Casimir bounds for V₉ as a 9-site fragment of the face-centred cubic lattice

Sites 1, 2, 3, 6, 9 are V³⁺ (s = 1); sites 4, 5, 7, 8 are V⁴⁺ (s = 1/2). H = Σ J Sᵢ·Sⱼ over 13 bonds (model values, cm⁻¹):
J = 60 on 1–4, 2–4, 3–7, 4–9, 5–9, 6–7, 7–9, 8–9
J = 20 on 1–2, 1–3, 3–6, 4–7, 5–8
Bound E₀, the lowest of its 3888 energies, by splitting H into solvable pieces.

Bounds, including those in the coupled state's steps, are rounded outwards (lower ones down, upper ones up). Gaps, the slack and its shares come from the printed numbers.

If H is a sum of pieces, E₀ is at least the sum of their lowest eigenvalues. S(A) sums the spins on the sites A, so S(A)² = Σ s(s+1) + 2Σ Sᵢ·Sⱼ. Two such spins of sizes a and b, coupled to c (written a ⊗ b → c), have S(A)·S(B) = [c(c+1) − a(a+1) − b(b+1)]/2. Images are under the 4 symmetries generated by (1 3)(2 6)(4 7) and (5 8).

Minimizing each bond, E₀ ≥ −3×20×1×(1 + 1) − 8×60×(1/2)×(1 + 1) − 2×20×(1/2)×(1/2 + 1) = −630. That would need S₁·S(2,3,4) = −2×2 − 1 = −5, below its minimum −3.5.

A star is a site with some of its neighbours. A linear program shares the couplings among stars:
  10 S₄·S(1,2,7,9) ≥ −10×(1/2)×(7/2 + 1) = −22.5; likewise S₇·S(3,4,6,9)
  50 S₉·S(4,5,7,8) ≥ −50×1×(2 + 1) = −150
  10 S₁·S(2,3,4) ≥ −10×1×(5/2 + 1) = −35; likewise S₃·S(1,6,7)
  10 S₂·S(1,4) ≥ −10×1×(3/2 + 1) = −25; likewise S₆·S(3,7)
  40 S₄·S(1,2) ≥ −40×(1/2)×(2 + 1) = −60; likewise S₇·S(3,6)
  10 S₅·S(8,9) ≥ −10×(1/2)×(3/2 + 1) = −12.5; likewise S₈·S(5,9)
Pairs in several pieces get their full J: 2×10 = 20 on 1–2, 1–3, 4–7, 5–8; 40 + 2×10 = 60 on 1–4, 2–4; 50 + 10 = 60 on 4–9, 5–9 (and pairs equivalent by symmetry). So E₀ ≥ −2×22.5 − 150 − 2×35 − 2×25 − 2×60 − 2×12.5 = −460. No weights do better: ⟨Sᵢ·Sⱼ⟩ = −1.5 on 1–2, 1–3, 3–6; −0.5 on 1–4, 3–7, 4–9, 7–9; −1 on 2–4, 5–9, 6–7, 8–9; −0.25 on 4–7, 5–8 obeys all such inequalities at this energy. But it makes S(1,2,4)² = 4.75 + 2×(−1.5 − 0.5 − 1) = −1.25, below its minimum 0.75.

Adding triangles:
  10 S₄·S(1,2,7,9) ≥ −10×(1/2)×(7/2 + 1) = −22.5; likewise S₇·S(3,4,6,9)
  30 S₄·S(1,2,9) ≥ −30×(1/2)×(3 + 1) = −60; likewise S₇·S(3,6,9)
  20 S₉·S(4,5,8) ≥ −20×1×(3/2 + 1) = −50; likewise S₉·S(5,7,8)
  10 S(1,2,4)² ≥ 10×(1/2)×(3/2) = 7.5; likewise S(3,6,7)²
  10 S(5,8,9)² ≥ 0
  20 S₁·S₃ ≥ −20×1×(1 + 1) = −40
Pairs in several pieces get their full J: 30 + 20 + 10 = 60 on 1–4, 2–4, 4–9; 2×10 = 20 on 4–7; 3×20 = 60 on 5–9 (and pairs equivalent by symmetry). Subtract the squares' s(s+1) terms, 40×0.75 + 50×2 = 130. So E₀ ≥ −2×22.5 − 2×60 − 2×50 + 2×7.5 − 40 − 130 = −420. Bicliques such as S(1,7)·S(3,4) gain nothing.

S(A)², S(B)² and S(A)·S(B) commute, so mixed pieces are solvable too, bonded or not:
  60 S₉·S(4,5,7,8) + 10 S(4,5,7,8)² is least at 1 ⊗ 2 → 1: 60×(−3) + 10×6 = −120
  7.2 S(1,4)·S(2,3) + 7.2 S(1,4)² + 0.9 S(2,3)² is least at 3/2 ⊗ 2 → 1/2: 7.2×(−4.5) + 7.2×3.75 + 0.9×6 = 0 [2 images]
  −1.8 S₁·S(6,7) + 0.9 S(6,7)² is least at 1 ⊗ 1/2 → 3/2: −1.8×0.5 + 0.9×0.75 = −0.225 [2 images]
  51 S₄·S(1,2) + 6.4 S(1,2)² is least at 1/2 ⊗ 1 → 1/2: 51×(−1) + 6.4×2 = −38.2 [2 images]
  −5.4 S₄·S(1,3) + 1.4 S(1,3)² is least at 1/2 ⊗ 0 → 1/2: −5.4×0 + 1.4×0 = 0 [2 images]
  −20 S₄·S₅ ≥ −20×(1/2)×(1/2) = −5; likewise S₄·S₈, S₅·S₇ and S₇·S₈
Pairs in several pieces get their full J: 12.8 + 7.2 = 20 on 1–2; 2×7.2 + 2×2.8 = 20 on 1–3; 51 + 14.4 − 5.4 = 60 on 1–4; 1.8 − 1.8 = 0 on 1–6; 7.2 − 1.8 − 5.4 = 0 on 1–7; 51 + 7.2 + 1.8 = 60 on 2–4; 20 − 20 = 0 on 4–5 (and pairs equivalent by symmetry). Subtract the squares' s(s+1) terms, 51×2 + 56.2×0.75 = 144.15. So E₀ ≥ −120 − 2×0.225 − 2×38.2 − 4×5 − 144.15 = −361.

Any state's mean energy bounds E₀ from above. A collinear state with 3, 4, 5, 7, 8 down frustrates 1–2, 3–7, 4–7, 5–8 and gives −7×30 − 2×20 + 2×5 + 20 + 30 = −190. In a coupled state Sᵢ acts as gᵢS(A) (projection theorem), with g = 1 at first. Joining A to B adds the energy K times the product S(A)·S(B), where K = Σ J gᵢgⱼ over the bonds between them:
  Align S(5,7,8) to 3/2: g = 1/3, inner bonds 20×0.25 = 5.
  S(5,7,8) with S₉, 3/2 ⊗ 1 → 1/2: product (0.75 − 3.75 − 2)/2 = −2.5, K = 3×60×(1/3) = 60, energy −150; g scales by (3.75 − 2.5)/0.75 = 5/3 and −2/3.
  S(5,7,8,9) with S₆, 1/2 ⊗ 1 → 1/2: product (0.75 − 0.75 − 2)/2 = −1, K = 60×(5/9) = 100/3, energy −100/3; g scales by (0.75 − 1)/0.75 = −1/3 and 4/3.
  S₁ with S(5…9), 1 ⊗ 1/2 → 3/2: product (3.75 − 2 − 0.75)/2 = 0.5, K = 0, energy 0; g scales by (2 + 0.5)/3.75 = 2/3 and 1/3.
  S(1,5…9) with S₃, 3/2 ⊗ 1 → 1/2: product (0.75 − 3.75 − 2)/2 = −2.5, K = 20×(2/3) + 20×(4/9) + 60×(−5/81) = 500/27, energy −1250/27; g scales by (3.75 − 2.5)/0.75 = 5/3 and −2/3.
  S(1,3,5…9) with S₂, 1/2 ⊗ 1 → 3/2: product (3.75 − 0.75 − 2)/2 = 0.5, K = 20×(10/9) = 200/9, energy 100/9; g scales by (0.75 + 0.5)/3.75 = 1/3 and 2/3.
  S(1,2,3,5…9) with S₄, 3/2 ⊗ 1/2 → 1: product (2 − 3.75 − 0.75)/2 = −1.25, K = 60×(10/27) + 60×(2/3) + 20×(−25/729) + 60×(10/243) = 46660/729, energy < −80.006.
So E₀ ≤ 5 − 150 − 100/3 − 1250/27 + 100/9 − 80.006 < −293.52, with S = 1.

method | certified E₀ | relative gap to −321.94
13 bonds | ≥ −630.00 | 95.7%
+ 45 stars | ≥ −460.00 | 43%
+ 4 triangles | ≥ −420.00 | 30%
+ 1 biclique | ≥ −420.00 | 30%
13 pieces as above | ≥ −361.00 | 12%
best mixed pieces found (0.2 s) | ≥ −354.78 | 10%
SDP, ⟨O†O⟩ ≥ 0 for O linear in the spins (17 moments, <0.1 s) | ≥ −498.30 | 55%
SDP, O quadratic (215 moments, 0.2 s) | ≥ −331.76 | 3.1%
collinear | ≤ −190.00 | 41%
coupled | ≤ −293.52 | 8.8%
diagonalization (blocks ≤ 200, <0.1 s) | −321.95 to −321.94 | 0

Uncertified ⟨Sᵢ·Sⱼ⟩, averaged over images, in the ground state (coupled state in brackets): −0.319 (−0.278) on 1–2, −1.651 (−1.667) on 1–3, −0.274 (−0.154) on 1–4, −0.734 (−0.694) on 2–4, 0.079 (0.043) on 4–7, −0.459 (−0.442) on 4–9, 0.250 (0.250) on 5–8, −0.890 (−0.833) on 5–9. The last split's slack, −321.94 + 361 = 39.06, divides among its pieces by how far their means in that state (from unrounded correlations) exceed their minima:
piece | mean | minimum | share with images
51 S₄·S(1,2) + 6.4 S(1,2)² | −29.9 | −38.2 | 42%
60 S₉·S(4,5,7,8) + 10 S(4,5,7,8)² | −110.8 | −120 | 24%
−20 S₄·S₅ | −3.62 | −5 | 14%
7.2 S(1,4)·S(2,3) + 7.2 S(1,4)² + 0.9 S(2,3)² | 1.64 | 0 | 8%
−5.4 S₄·S(1,3) + 1.4 S(1,3)² | 1.4 | 0 | 7%
−1.8 S₁·S(6,7) + 0.9 S(6,7)² | 0.57 | −0.225 | 4%
Rounding makes the shares total 99%.

Diagonalization finds S = 1 for the ground state. It puts other total spins, led by 0, above −320.67, so at least 1.27 cm⁻¹ higher.